One electron on the bare nuclei of C₄H₄S (SMILES C#CC(=C)S)

The 9 nuclei of C₄H₄S are fixed by this idealized Z-matrix, in bohr and degrees:
C1
C2 C1 2.25
C3 C2 2.7 C1 180
C4 C3 2.55 C2 120
S5 C3 3.3 C2 120 C4 180
H6 C1 2 C2 180
H7 C4 2.05 C3 122 C2 180
H8 C4 2.05 C3 121 C2 0
H9 S5 2.55 C3 98 C2 0
One nonrelativistic electron in ℝ³ has H = −½Δ − Σ Zᵢ/rᵢ in atomic units. We enclose the deepest levels of this ion, C₄H₄S⁴³⁺.

Bounds are rounded outwards (lower ones down, upper ones up). Percentages come from the printed numbers.

Near a nucleus Z, the other 8 attract by Φ + U₁ + U₂ + …, where the multipole Uₗ has the angular mean square (Mₗrˡ)²/(2l+1), so M₁ is the field. Its 1s level should be near e = −Z²/2 − Φ. Distances are shown rounded, but all sums use them unrounded.
S5: Φ = 6/7.19 + 6/5.20 + 6/3.3 + 6/5.08 + 1/9.06 + 1/5.40 + 1/6.99 + 1/2.55 ≈ 5.817, so e ≈ −133.817. The fields, 0.55 from C3, 0.23 from C4, 0.22 from C2, 0.15 from H9 and 4 more, combine to M₁ = 1.10; M₂ = 0.226 and M₃ = 0.067.

Cutting space into disjoint balls and their exterior, with Neumann conditions, lowers every level. For a nucleus alone in a ball of radius d, the slopes of hydrogen's regular s and p solutions at Zd give floors, in units of Z²: S (d = 1) has its first two levels above −0.501×256 and −0.126×256; C (d = 0.7) has no level under −0.522×36; H (d = 0.6) has no level under −2.557. In S5's ball the others attract by at most Σ Z/(distance − 1) ≈ 6/6.19 + 6/4.20 + 6/2.3 + 6/4.08 + 1/8.06 + 1/4.40 + 1/5.99 + 1/1.55, which rounds up to 7.7. The exterior's potential is harmonic, so it is lowest on some ball's surface. For each ball, here are that attraction, the floors under its first two levels, and the floor under the potential on its surface.
ball | others | first | second | surface
C1 | 10.1 | −28.9 | – | −18.7
C2 | 13.0 | −31.8 | – | −21.6
C3 | 14.9 | −33.7 | – | −23.5
C4 | 11.3 | −30.1 | – | −19.9
S5 | 7.7 | −136.0 | −40.0 | −23.7
H9 (the worst H) | 13.6 | −16.2 | – | −15.3
So at most one level lies under ρ = −40, set by S5's second level, and the ground energy is at least −136, against −968 for the united atom. The balls tried give no ρ a full hartree above the 1s levels of C, so those aren't enclosed.

With that count, Temple's lower bound lies about σ²/(−40 − e) under the energy of a trial function with variance σ². A plain 1s has σ² ≈ M₁²/Z² + 9M₂²/2Z⁴ + 45M₃²/Z⁶. The factor 1 + Σ Uₗ(1/(lZ²) + r/((l+1)Z)), over l ≤ L, cancels those multipoles and gains about 9M₁²/4Z⁴ + 15M₂²/2Z⁶ + 525M₃²/8Z⁸.
S5: σ² ≈ 1.10²/256 + 0.226²/14564 + 0.067²/372827 ≈ 0.0047, and with every remainder bounded it is at most 0.0048, costing 0.0048/93.8 = 5.1×10⁻⁵. Polarizing gains 4.2×10⁻⁵ + 2.3×10⁻⁸ + 6.9×10⁻¹¹, and leaves σ² ≤ 3.8×10⁻⁶, 2.6×10⁻⁸, 1.3×10⁻⁸ for L = 1, 2, 3.

Temple's and Ritz's bounds take 80 ms of interval arithmetic. The table has the level's enclosure without polarization, its widths before rounding as L grows, and the best enclosure.
level | near | L=0 | widths at L=1, 2, 3 | best | width/Φ
1 | S5 | [−133.816866, −133.816815] | 4×10⁻⁸, 3×10⁻¹⁰, 1×10⁻¹⁰ | [−133.816856525, −133.816856524] | 2×10⁻⁸%

To more digits S5's e is in [−133.8168151, −133.8168150], so level 1 lies between 4.14×10⁻⁵ and 4.16×10⁻⁵ below it. The balls' −136 was 1.6% too low.